Building the Kantorovich potential of seven electrons on 8 sites of a body-centred cubic lattice

A finite lattice model has seven electrons, at most two per site. With coordinates in units of 1/√3, the sites are A (1,1,0), B (3,1,0), C (0,0,1), D (2,0,1), E (0,2,1), F (2,2,1), G (1,1,2), H (3,1,2). The Coulomb pair energy 60/r is rounded to w = 60, 52, 37, 31 at squared distances r² = 1, 4/3, 8/3, 11/3. A pair on one site has w = 180. The mean occupations are ρ = A 0.8, B 1.9, C 0.5, D 1, E 0.5, F 1, G 0.5, H 0.8. A plan is a mixture of configurations (lists of occupied sites) with these means, and V is the least mean repulsion of any plan. No quantum state with these occupations has less.

The pair energies are
    A   B   C   D   E   F   G   H
A 180  52  60  60  60  60  52  37
B     180  31  60  31  60  37  52
C         180  52  52  37  60  31
D             180  37  52  60  60
E                 180  52  60  31
F                     180  60  60
G                         180  52
H                             180

Given any potential u on the sites, call a configuration's repulsion minus its sum of u its net energy. If c is the lowest of the 1016 net energies, averaging gives V ≥ c + Σ u_i ρ_i. Start from the potential of ρ less the one unit of charge nearest the site (its own first), rounded: u = A 322, B 415, C 247, D 337, E 247, F 337, G 304, H 293. The lowest are ABBCFGH, ABBDEGH, with c = 1153 − 322 − 415 − 415 − 247 − 337 − 304 − 293 = −1180, so V ≥ −1180 + 2353.5 = 1173.5.

If every lowest configuration has at most k electrons in a set S, but ρ(S) > k, raising u on S by δ gains δ(ρ(S) − k), until a fuller configuration ties. Each step scans many sets for an S with a large gain. It lists the configurations that are lowest, then one that ties with them soonest and its present net energy.
1. S = ABDF has ρ = 4.7 but gets 4 from ABBCFGH, ABBDEGH. ABBDFGH has 5 there, at 1255 − 322 − 415 − 415 − 337 − 337 − 304 − 293 = −1168, so δ = 12. Now u = (334, 427, 247, 349, 247, 349, 304, 293), c = −1228, V ≥ 1181.9.
2. S = ACDEFG has ρ = 4.3 but gets 4 from ABBCFGH, ABBDEGH, ABBDFGH. ABBCDFG has 5 there, at 1213 − 334 − 427 − 427 − 247 − 349 − 349 − 304 = −1224, so δ = 4. Now u = (338, 427, 251, 353, 251, 353, 308, 293), c = −1244, V ≥ 1183.1.
3. S = ACDEFH has ρ = 4.6 but gets 4 from ABBCDFG, ABBCFGH, ABBDEFG, ABBDEGH, ABBDFGH. ABBCDFH has 5 there, at 1199 − 338 − 427 − 427 − 251 − 353 − 353 − 293 = −1243, so δ = 1. Now u = (339, 427, 252, 354, 252, 354, 308, 294), c = −1248, V ≥ 1183.7.
4. S = ACDEFGH has ρ = 5.1 but gets 5 from ABBCDFG, ABBCDFH, ABBCFGH, ABBDEFG, ABBDEFH, ABBDEGH, ABBDFGH, BBCDEFH. ABCDEFH has 6 there, at 1027 − 339 − 427 − 252 − 354 − 252 − 354 − 294 = −1245, so δ = 3. Now u = (342, 427, 255, 357, 255, 357, 311, 297), c = −1263, V ≥ 1184.

The lowest configurations can now be mixed into ρ, and such a plan attains the bound:
probability | configuration | repulsion | sum of u
0.3 | ABBDFGH | 1255 | 2518
0.2 | ABBCDFH | 1199 | 2462
0.2 | ABBDEFG | 1213 | 2476
0.2 | BBCDEFH | 1112 | 2375
0.1 | ABCDEFH | 1027 | 2290
Hence V = 0.3·1255 + 0.2·1199 + 0.2·1213 + 0.2·1112 + 0.1·1027 = 1184, which is 557.81 below the mean field, ½Σ_ij w_ij ρ_i ρ_j = 1741.81. Relative to that 557.81, the gap was 1.9% initially, 0.38% after step 1, 0.16% after step 2 and 0.054% after step 3.

A state with this density exceeds V by its mean net energy above c. The next configurations are ABCDFGH (2 above), ABDEFGH (2 above), ABBCDEF (13 above), BBCDEFG (14 above), ABBCDEH (15 above) and ABBCDGH (15 above), which ties with two others. So any state with this density, quantum or classical, whose repulsion is at most 1184.2 has at least 90% of its probability on the nine lowest ones.